The π population of C7 in 1H-azepine from density matrices under an energy cap

1H-Azepine, C₆H₇N, is the planar ring NH–CH–CH–CH–CH–CH–CH, numbered 1 to 7 in that order. The ring atoms lie on a circle in the yz plane, with z pointing from its centre to N1 and numbers increasing from +z towards +y, and outside bonds are radial. Its bonds, and their symmetric copies, are N1–C2 = 1.39, C2–C3 = 1.35, C3–C4 = 1.48, C4–C5 = 1.35, N–H = 1.01 and C–H = 1.09 Å. Ĥ is the Coulomb Hamiltonian of 8 π electrons (42 more are frozen) in 7 orbitals: π₁² π₂² π₃² π₄² of Hartree–Fock (RHF) in cc-pVDZ, and the 3 virtual π combinations closest to the STO-3G space. Its rounded integrals define a finite-basis problem, not the continuum one. Energies are in mEh, with totals counted from E(RHF) = −285.686 Eh. The Fock levels are π₁ −548 (53% on N1), π₂ −412 (32% each on C4 and C5), π₃ −385 (26% each on C3 and C6), π₄ −237 (20% on N1), π₅ 181 (21% each on C2 and C7), π₆ 365 (25% each on C2 and C7) and π₇ 421 (29% each on C4 and C5). Percentages are uncertified weights of orbitals on atoms and, below, of vectors in excitations i → a of the RHF determinant (only the largest are listed).

ψ is the lowest of 254 ¹A₁ states (in C₂v), and A is the π population of C7, the number of electrons in its atomic orbital, averaged over its C₂v images. Operators are projected on these states. Atomic orbitals are the valence STO-3G functions, projected on the active orbitals and Löwdin-orthogonalized. Enclose ⟨A⟩ in ψ by semidefinite programs over the 353 elements of the one- and two-electron density matrices, given the electron number N, the spin S and an upper bound U on the energy. Bounds are rounded outwards. Widths are taken from the printed bounds; other table entries, intermediate steps and diagnostics use unrounded values.

The one-electron matrix of A has the rounded eigenvalues 0 (×5), 0.5 (×2). Filling the unrounded ones from either end with 4 pairs gives A₋ = 0 ≤ A ≤ A₊ = 2. Shell by shell, RHF gives 2×0.1657 (π₁) + 2×1×10⁻⁵ (π₂) + 2×0.2232 (π₃) + 2×0.0884 (π₄) ≈ 0.955. Every state has ⟨O†O⟩ ≥ 0 for O ~ aa (D), a†a† (Q) and a†a (G), and ⟨O†O + OO†⟩ ≥ 0 for aaa (T1) and a†aa (T2). For O ~ a†a that keep its spin and spatial symmetry, the eigenstate ψ also obeys 9 Brillouin equations ⟨[Ĥ, O]⟩ = 0 (B) and, being the lowest, stability, ⟨[O†, [Ĥ, O]]⟩ ≥ 0 (St). So ⟨A⟩ lies between the extremes of A over all density matrices that pass these tests and have ⟨Ĥ⟩ ≤ U; no gap is needed. With U = −76.86, from full CI, verified dual solutions give these intervals, whose widths are in units of 0.0292, the distance from RHF's 0.9546 to the uncertified true 0.9838:
conditions | largest block | seconds | energy ≥ | ⟨A⟩ | width
D and occupations ≤ 2 | 16 | 0.40 | −2414 | [A₋, A₊] | 68
DQ | 16 | 0.62 | −348 | [0.66, 1.51] | 29
DQG | 25 | 1.3 | −83.1 | [0.89, 1.08] | 6.5
DQG + B | 25 | 1.3 | −83.1 | [0.967, 1.010] | 1.5
DQG + T1 + T2 | 172 | 30 | −77.01 | [0.970, 0.998] | 0.96
DQG + T1 + T2 + B | 172 | 30 | −77.01 | [0.9813, 0.9866] | 0.18

B removes 77% of the DQG width. It cannot raise the energy bound, since the relaxed set is closed under orbital rotations. T1 and T2 take the distance from that bound to U from 6.24 to 0.15, for which a square-root law predicts a width of 0.19×√(0.15/6.24) ≈ 0.029; it is 0.028. Keeping occupations between 0 and 2, DQG + B gives [0.964, 1.016] without D, [0.961, 1.049] without Q and [0.86, 1.40] without G.

On states of this N and S, with the squares O†O sorted by O's spin, the DQG certificates read, with rounded multipliers, A − 0.89 ⪰ 0.00738(U − Ĥ) + squares, whose mean in ψ includes 53% from singlet G, 18% from triplet G and 16% from singlet Q; and 1.08 − A ⪰ 0.00733(U − Ĥ) + squares, whose mean in ψ includes 49% from singlet G, 21% from singlet Q and 16% from triplet G. DQG's extreme one-electron density matrices (uncertified) differ most in:
element | of A | at the minimum | in ψ | at the maximum
π₃–π₅ | 0.219 | −0.077 | 0.029 | 0.109
π₁–π₆ | 0.202 | −0.049 | 0.014 | 0.091
π₄–π₆ | 0.147 | −0.041 | 0.003 | 0.037
π₃–π₇ | 0.118 | −0.018 | 0.001 | 0.054
The minimum has |⟨[Ĥ, O]⟩| = 110 for the rotation of π₃ into π₅, and a violated doublet T2 condition, led by a†(π₆) a(π₇) a(π₂). The maximum has |⟨[Ĥ, O]⟩| = 110 for the rotation of π₃ into π₅, and a violated doublet T2 condition, led by a†(π₇) a(π₆) a(π₄).

Looser caps give these intervals, beside the extremes over genuine states under the same cap:
cap U | all ¹A₁ states (uncertified) | DQG | DQG + B | DQG + B + St
none | – | [A₋, A₊] | [0.12, 1.99] | [0.58, 1.65]
0 (RHF) | [0.66, 1.30] | [0.64, 1.32] | [0.91, 1.13] | [0.91, 1.13]
−72.2 (CISD) | [0.90, 1.06] | [0.86, 1.11] | [0.961, 1.019] | [0.961, 1.019]
−76.86 (full CI) | [0.9819, 0.9857] | [0.89, 1.08] | [0.967, 1.010] | [0.967, 1.010]

Under the RHF and CISD caps, DQG + B gives a narrower interval than perfect knowledge of which density matrices belong to states would. With no cap, B and St leave 54% of DQG's interval, and B alone 94%. The RHF value, 0.95462, is first excluded by DQG + B, and DQG + T1 + T2 + B proves that correlation in this space raises ⟨A⟩ by 0.0266 to 0.0320.